Ground state of a quantum tree with five Dirichlet ends

The wires are AB, CD, CF, FG, IJ, IK, JL, KN, LM, JO, KO, LO of length 1; BC, BE, FH, GI, CO, GO of length 2. On each, the Hamiltonian is −d²/dx². At an end marked O, ψ = 0. At the vertices A to N, ψ is continuous and its outgoing slopes add up to zero. Bound the lowest level λ₁.

Bounds are rounded outwards (lower ones down, upper ones up), and the tabulated energies are rounded up. Gaps come from the printed bounds.

The total length is 24, and cutting AB, BC, BE, CD, FH, KN or LM would isolate a part from O, so rearrangement onto an interval with one free end gives λ₁ ≥ π²/2304 ≥ 0.00428.

The torsion function w solves −w″ = 1. Its vertex values, named after the vertices, obey Σ(own − neighbour's)/ℓ = Σℓ/2, summed over a vertex's wires, of lengths ℓ:

2A − 2B = 1
−2A + 4B − C − E = 5
−B + 6C − 2D − 2F = 6
−2C + 2D = 1
−B + E = 2
−2C + 5F − 2G − H = 4
−2F + 4G − I = 5
−F + H = 2
−G + 5I − 2J − 2K = 4
−2I + 6J − 2L = 3
−2I + 6K − 2N = 3
−2J + 6L − 2M = 3
−2L + 2M = 1
−2K + 2N = 1

So (A, B, C, D, E, F, G, H, I, J, K, L, M, N) = (1537, 1502, 942, 977, 1642, 888, 624, 1028, 370, 218, 255, 179, 214, 290)/70.

wire | ℓ | w, with x from the first end | maximum | ∫w | ∫w²
AB | 1 | 1537/70 − x²/2 | 21.96 at A | 21.790 | 474.847
BC | 2 | 751/35 − 3x − x²/2 | 751/35 at B | 35.581 | 643.713
BE | 2 | 751/35 + 2x − x²/2 | 821/35 at E | 45.581 | 1039.523
CD | 1 | 471/35 + x − x²/2 | 13.96 at D | 13.790 | 190.199
CF | 1 | 471/35 − 19x/70 − x²/2 | 471/35 at C | 13.155 | 173.099
FG | 1 | 444/35 − 229x/70 − x²/2 | 444/35 at F | 10.883 | 119.634
FH | 2 | 444/35 + 2x − x²/2 | 514/35 at H | 28.038 | 393.779
GI | 2 | 312/35 − 57x/70 − x²/2 | 312/35 at G | 223/15 | 112.748
IJ | 1 | 37/7 − 117x/70 − x²/2 | 37/7 at I | 4.283 | 18.741
IK | 1 | 37/7 − 8x/7 − x²/2 | 37/7 at I | 191/42 | 20.907
JL | 1 | 109/35 − 2x/35 − x²/2 | 109/35 at J | 2.919 | 8.548
KN | 1 | 51/14 + x − x²/2 | 29/7 at N | 167/42 | 15.832
LM | 1 | 179/70 + x − x²/2 | 107/35 at M | 2.890 | 8.377
CO | 2 | 471/35 − 401x/70 − x²/2 | 471/35 at C | 14.124 | 129.968
GO | 2 | 312/35 − 121x/35 − x²/2 | 312/35 at G | 9.581 | 59.186
JO | 1 | 109/35 − 183x/70 − x²/2 | 109/35 at J | 1.640 | 3.501
KO | 1 | 51/14 − 22x/7 − x²/2 | 51/14 at K | 40/21 | 4.735
LO | 1 | 179/70 − 72x/35 − x²/2 | 2.557 at L | 1.362 | 2.401

For a positive function, the least value of −w″/w is a lower bound (Barta), so λ₁ ≥ 1/max w ≥ 0.04263. As a trial state, w gives λ₁ ≤ ∫w/∫w² ≈ 230.91/3419.7, at most 0.06753.

Grounding one more vertex (ψ = 0 there) gives a lowest level of at most λ₂. The new torsion function peaks at 10.31 for A, 9.084 for B, 10 for C, 15.76 for D, 10.90 for E, 15 for F, 19 for G, 19.67 for H, 112/5 for I, 208/9 for J, 23.07 for K, 1027/44 for L, 23.40 for M and 23.28 for N. With B grounded it has A = 1/2, C = 598/113, D = 1309/226, E = 2, F = 1601/226, G = 664/113, H = 2053/226, I = 490/113, J = 309/113, K = 358/113, L = 535/226, M = 324/113, N = 829/226 and peaks at H, so Barta gives λ₂ ≥ 0.110.

With more digits, the energy of w is 230.914/3419.74 ≈ 0.067524, and its variance is 24/3419.74 − 0.067524² ≈ 0.0024586. Temple's bound is 0.067524 − 0.0024586/(0.11 − 0.067524), so λ₁ ≥ 0.00964, no better than Barta's 0.04263. Each further step solves −v″ = w and replaces w by v. The table gives its energy and variance, and Temple's bound both with λ₂ ≥ 0.11 and with λ₂ ≥ 0.203, which an exact count of levels proves.

step | upper | variance | lower, with 0.11 | with 0.203 | smaller gap/upper | time so far
1 | 0.067524 | 0.0024586 | 0.00964 | 0.04937 | 27% | <1 ms
2 | 0.060335 | 7.98×10⁻⁵ | 0.05872 | 0.05977 | 0.94% | 3 ms
3 | 0.059911 | 5.41×10⁻⁶ | 0.059802 | 0.059873 | 0.063% | 5 ms
4 | 0.05987805 | 4.4×10⁻⁷ | 0.0598692 | 0.0598749 | 0.0053% | 8 ms